Electrons at fillings 1/9, 2/7 and 4/9 of the n = 1 Landau level, between two metal gates

Spin-polarized electrons on the infinite plane are confined to the n = 1 Landau level, with ν particles per flux quantum. Lengths are in magnetic lengths ℓ, and energies in e²/ℓ. Metal planes lie at distance 6 on both sides. The pair potential is v(r) = Σⱼ (−1)ʲ/√(r² + 144j²), summed over all integers j, with transform v̂(k) = 2π tanh(6k)/k. The level's form factor is F = 1 − (1/2)x, with x = k². We bound ε, the least interaction energy per particle less the uniform mean field, in this projected model.

Bounds are rounded outwards: lower ones and their terms down, and upper ones (the trial states' energies) up. Gaps and percentages come from the printed numbers.

The guiding centres Rⱼ have a structure factor s = ⟨|Σⱼ exp(ik·Rⱼ)|²⟩/N ≥ 0, averaged over angles and without the mean density's peak. Write x = k² and [f] = ∫s f exp(−x/2) dx. A particle has on average aₘ = 2ν − 2(−1)ᵐ + [Lₘ] ≥ 0 partners of relative angular momentum m, with Laguerre's Lₘ(x). The statistics make aₘ = 0 for even m. With U = (1 − (1/2)x)² v̂/(4π), ε = ε₀ + [U]/2, where ε₀ = −½∫U exp(−x/2) dx = −0.41372, rounded down. Since s ≥ 0, any W ≤ U has [W] ≤ [U]. A certificate is a W whose moment the constraints bound from below. Interval arithmetic proves each inequality for all x > 0.

Those are the pair constraints. For three-fermion operators O, ⟨O†O + OO†⟩ ≥ 0 gives matrix conditions on the same unknowns. T2 is for a pair with odd m and a hole with angular momentum j about it, up to some m + j. Its diagonal is aₘ/4 + [ψ] ≥ 1, where ψ = 2(i!/(i + l)!) xˡ Lᵢ⁽ˡ⁾(x)² exp(−x/2), i = min(m, j) and l = |m − j|. T1 is for three particles, up to some total angular momentum, and starts with 3a₁ + a₃ ≥ 16 − 16/(3ν).

ν = 1/9.
W = 0.2562L₀ + 0.1049L₁ + 0.1638L₂ + 0.0529L₃ + 0.0198L₄ + 0.0071L₅ = 0.6047 − 0.7059x + 0.5123x²/2 − 0.2031x³/6 + 0.0553x⁴/24 − 0.0071x⁵/120 ≤ U

x | 0.5 | 1.1 | 2 | 4.9 | 7 | 12.9
U | 0.3976 | 0.0965 | 0 | 0.4749 | 1.181 | 4.135
W | 0.3117 | 0.0964 | −0.0183 | 0.4747 | 1.142 | 4.131

So [W] = 0.5498 − 1.2094ν + 0.1049a₁ + 0.0529a₃ + 0.0071a₅, and ε ≥ −0.41372 + 0.20771 = −0.20601.

ν = 2/7.
W = 0.14L₀ + 0.023L₁ + 0.113L₂ + 0.022L₃ + 0.005L₄ + 0.001L₅ = 0.304 − 0.34x + 0.219x²/2 − 0.052x³/6 + 0.01x⁴/24 − 0.001x⁵/120 ≤ U

x | 0.5 | 1 | 2.2 | 4 | 7.8 | 10 | 15 | 20.1
U | 0.3976 | 0.1250 | 0.0034 | 0.2500 | 1.506 | 2.530 | 5.454 | 9.134
W | 0.1603 | 0.0652 | 0.0030 | 0.2395 | 1.503 | 2.521 | 5.357 | 8.001

So [W] = 0.424 − 0.608ν + 0.023a₁ + 0.022a₃ + 0.001a₅, and ε ≥ −0.41372 + 0.12514 = −0.28858.

ν = 4/9. Use T2 for m = 1 and j = 2, with ψ = x(2 − x)² exp(−x/2). The optimum with pair constraints alone violates it, with a₁/4 + [ψ] = 0.690.
W = 0.1084L₀ + 0.019325L₁ + 0.0887L₂ + 0.007L₃ + 0.0365ψ = 0.223425 − 0.217725x + 0.1097x²/2 − 0.007x³/6 + 0.0365ψ ≤ U

x | 0.5 | 1 | 1.7 | 4 | 6.8 | 12.2
U | 0.3976 | 0.1250 | 0.0086 | 0.2500 | 1.104 | 3.723
W | 0.1601 | 0.0815 | 0.0085 | 0.2345 | 1.103 | 3.716

So [W] = 0.19305 + 0.0036a₃ + 0.0365(a₁/4 + [ψ] − 1) + 0.0034(3a₁ + a₃ − 4), and ε ≥ −0.41372 + 0.09652 = −0.31720.

Upper bounds come from Hartree–Fock states. Uniform occupation gives νε₀, and each density wave adds its direct energy less its exchange. Laughlin's 1/p state has aₘ = 0 for m < p, so its energy is at most the largest that the constraints then allow. Each crystal starts as named and is iterated towards self-consistency, which changes its pattern where marked.

State | ν = 1/9 | ν = 2/7 | ν = 4/9
uniform occupation | −0.0459 | −0.1182 | −0.1838
stripes | −0.1494 (period 6.4) | −0.2343 (period 5.1) | −0.2803 (period 5)
triangular Wigner crystal | −0.1820 | −0.2534 | −0.2779
triangular crystal of 2-particle bubbles | −0.1699 (relaxed to a honeycomb) | −0.2368 | −0.2865
Laughlin fluid | −0.0230 (1/9) | 0.0523 (1/3 with quasiholes) | –
triangular crystal of 3-particle bubbles | – | −0.1930 | −0.2755
domains of Laughlin's 1/3 and 2/3 | – | – | −0.0046

Optimized lower bounds follow, first from the pair constraints up to a given m, and last with one group of them left out.

Constraints | ν = 1/9 | ν = 2/7 | ν = 4/9 | Time
s ≥ 0 alone | −0.4138 | −0.4138 | −0.4138 | –
m ≤ 1 | −0.4138 | −0.4138 | −0.4138 | 0.03 s
m ≤ 3 | −0.2338 | −0.2898 | −0.3229 | 0.1 s
m ≤ 5 | −0.2059 | −0.2877 | −0.3229 | 0.08 s
m ≤ 7 | −0.1955 | −0.2867 | −0.3228 | 0.1 s
m ≤ 11 | −0.1891 | −0.2863 | −0.3224 | 0.1 s
m ≤ 15 | −0.1882 | −0.2860 | −0.3222 | 0.2 s
m ≤ 19 | −0.1882 | −0.2859 | −0.3222 | 0.2 s
pairs and T1 to 15 | −0.1882 | −0.2859 | −0.3148 | 0.3 s
pairs and T2 to 4 | −0.1882 | −0.2859 | −0.3169 | 0.2 s
pairs and T2 to 10 | −0.1882 | −0.2798 | −0.3103 | 0.4 s
pairs and T1 to 15 and T2 to 16 | −0.1882 | −0.2762 | −0.3075 | 1.6 s
m ≤ 19 without the statistics' zeros | −0.1882 | −0.2870 | −0.3227 | –
m ≤ 19 without aₘ ≥ 0 | −0.2722 | −0.3000 | −0.3253 | –

With gaps relative to the best trial state's gain over uniform occupation:
At ν = 1/9, −0.1882 ≤ ε ≤ −0.1820 (4.6%); T1 and T2 add nothing visible to the pair constraints.
At ν = 2/7, −0.2762 ≤ ε ≤ −0.2534 (17%); T1 and T2 close 30% of the gap that pairs leave.
At ν = 4/9, −0.3075 ≤ ε ≤ −0.2865 (20%); T1 and T2 close 41% of the gap that pairs leave.

The first amplitudes at the relaxations' optima are uncertified, and 0 means under 0.0005.

m | 1 | 3 | 5 | 7
pseudopotential Vₘ | 0.306 | 0.209 | 0.129 | 0.0930
ν = 1/9: aₘ with pair constraints | 0 | 0 | 0 | 0
with T1 and T2 | 0 | 0 | 0 | 0
in the best trial state | 0 | 0.0007 | 0.01 | 0.06
ν = 2/7: aₘ with pair constraints | 0 | 0 | 2.73 | 3.58
with T1 and T2 | 0.24 | 0 | 2.68 | 1.22
in the best trial state | 0.13 | 0.89 | 1.81 | 1.74
ν = 4/9: aₘ with pair constraints | 1.01 | 0 | 5.18 | 1.70
with T1 and T2 | 1.23 | 0.54 | 3.07 | 1.95
in the best trial state | 1.26 | 1.22 | 1.97 | 2.29